Bazley's bounds for two electrons on a sphere, with screened Coulomb repulsion

Two electrons on the surface of a sphere in ℝ³ have H = −½(∇₁² + ∇₂²) + V, with V = 8/(0.25r + r³) along the chord r, for unit radius. E is the lowest level of symmetry ¹D°, whose states are functions of r times (x₁y₂ − x₂y₁)(z₁ − z₂) + (x₁z₂ − x₂z₁)(y₁ − y₂).

Bounds are rounded outwards (lower ones down, upper ones up). Gaps come from the printed numbers.

Write the state as f(r) times the free state with orbital momenta 1 and 2. On f, H = 4 + K + V, and means ⟨…⟩ have the weight r⁵(4 − r²) on [0, 2]. Here Krᵏ = ¼k(k + 8) rᵏ − k(k + 4) rᵏ⁻², so Kr² = −12 + 5r² and Kr⁴ = −32r² + 12r⁴. ⟨Krᵏ⟩ = 0 and ⟨r⟩ = 32/21 give ⟨r²⟩ = 12/5, ⟨r³⟩ = 128/33, ⟨r⁴⟩ = 32/5, ⟨r⁵⟩ = 1536/143, ⟨r⁶⟩ = 128/7, ⟨r⁷⟩ = 2048/65, ⟨r⁸⟩ = 384/7, ⟨r⁹⟩ = 8192/85 and ⟨r¹¹⟩ = 98304/323.

K has eigenfunctions f₀ = 1, f₁ = 1 − (5/12)r² and f₂ = 1 − r² + (7/32)r⁴, at 0, 5 and 12, and ⟨f₁²⟩ = ⟨1 − (5/6)r² + (25/144)r⁴⟩ = 1 − 2 + 10/9 = 1/9 and ⟨f₂²⟩ = ⟨1 − 2r² + (23/16)r⁴ − (7/16)r⁶ + (49/1024)r⁸⟩ = 1 − 24/5 + 46/5 − 8 + 21/8 = 1/40. If P projects on the first n, Schwarz's inequality gives Bazley's V ≥ P(PV⁻¹P)⁻¹P. K plus this smaller operator is an n × n matrix with all other levels untouched, so its levels are lower bounds. V⁻¹ = (0.25r + r³)/8 needs
⟨f₀|0.25r + r³|f₀⟩ = ⟨(1/4)r + r³⟩ = 8/21 + 128/33 = 328/77
⟨f₀|0.25r + r³|f₁⟩ = ⟨(1/4)r + (43/48)r³ − (5/12)r⁵⟩ = 8/21 + 344/99 − 640/143 = −5584/9009
⟨f₁|0.25r + r³|f₁⟩ = ⟨(1/4)r + (19/24)r³ − (455/576)r⁵ + (25/144)r⁷⟩ = 8/21 + 304/99 − 280/33 + 640/117 = 1312/3003
⟨f₀|0.25r + r³|f₂⟩ = ⟨(1/4)r + (3/4)r³ − (121/128)r⁵ + (7/32)r⁷⟩ = 8/21 + 32/11 − 132/13 + 448/65 = 428/15015
⟨f₁|0.25r + r³|f₂⟩ = ⟨(1/4)r + (31/48)r³ − (161/128)r⁵ + (941/1536)r⁷ − (35/384)r⁹⟩ = 8/21 + 248/99 − 1932/143 + 3764/195 − 448/51 = −81352/765765
⟨f₂|0.25r + r³|f₂⟩ = ⟨(1/4)r + (1/2)r³ − (105/64)r⁵ + (85/64)r⁷ − (1743/4096)r⁹ + (49/1024)r¹¹⟩ = 464738/4849845.
Normalized, V⁻¹ ≈ [[0.5325, −0.2324, 0.02254], [−0.2324, 0.4915, −0.2520], [0.02254, −0.2520, 0.4791]], which is inverted before rounding.
n = 1 gives the level 8/(328/77) ≈ 1.878 < 5, so E − 4 ≥ 1.878.
For n = 2, inverting and adding K gives [[2.3666, 1.1192], [1.1192, 7.5638]], with lowest eigenvalue 4.9652 − √(2.5986² + 1.1192²) ≈ 2.136 < 12, so E − 4 ≥ 2.135.
For n = 3, inverting and adding K gives [[2.526, 1.552, 0.697], [1.552, 8.739, 1.893], [0.697, 1.893, 15.050]], with lowest eigenvalue 2.155 < 21, so E − 4 ≥ 2.155.

Rayleigh–Ritz in the same functions gives upper bounds. Here are the bounds on E − 4, with gaps relative to V's shift of this level, about 2.16.
n | lower | upper | gap
1 | 1.878 | 2.635 | 35%
2 | 2.135 | 2.169 | 1.6%
4 | 2.15721 | 2.15765 | 0.020%
8 | 2.15755843 | 2.15755895 | 2.4×10⁻⁵%
16 | 2.157558812 | 2.157558843 | 1.4×10⁻⁶%
32 | 2.1575588350 | 2.1575588365 | 6.9×10⁻⁸%
Even functions miss the cusp f′(0)/f(0) = 32/5. Altogether 6.1575588350 ≤ E ≤ 6.1575588365.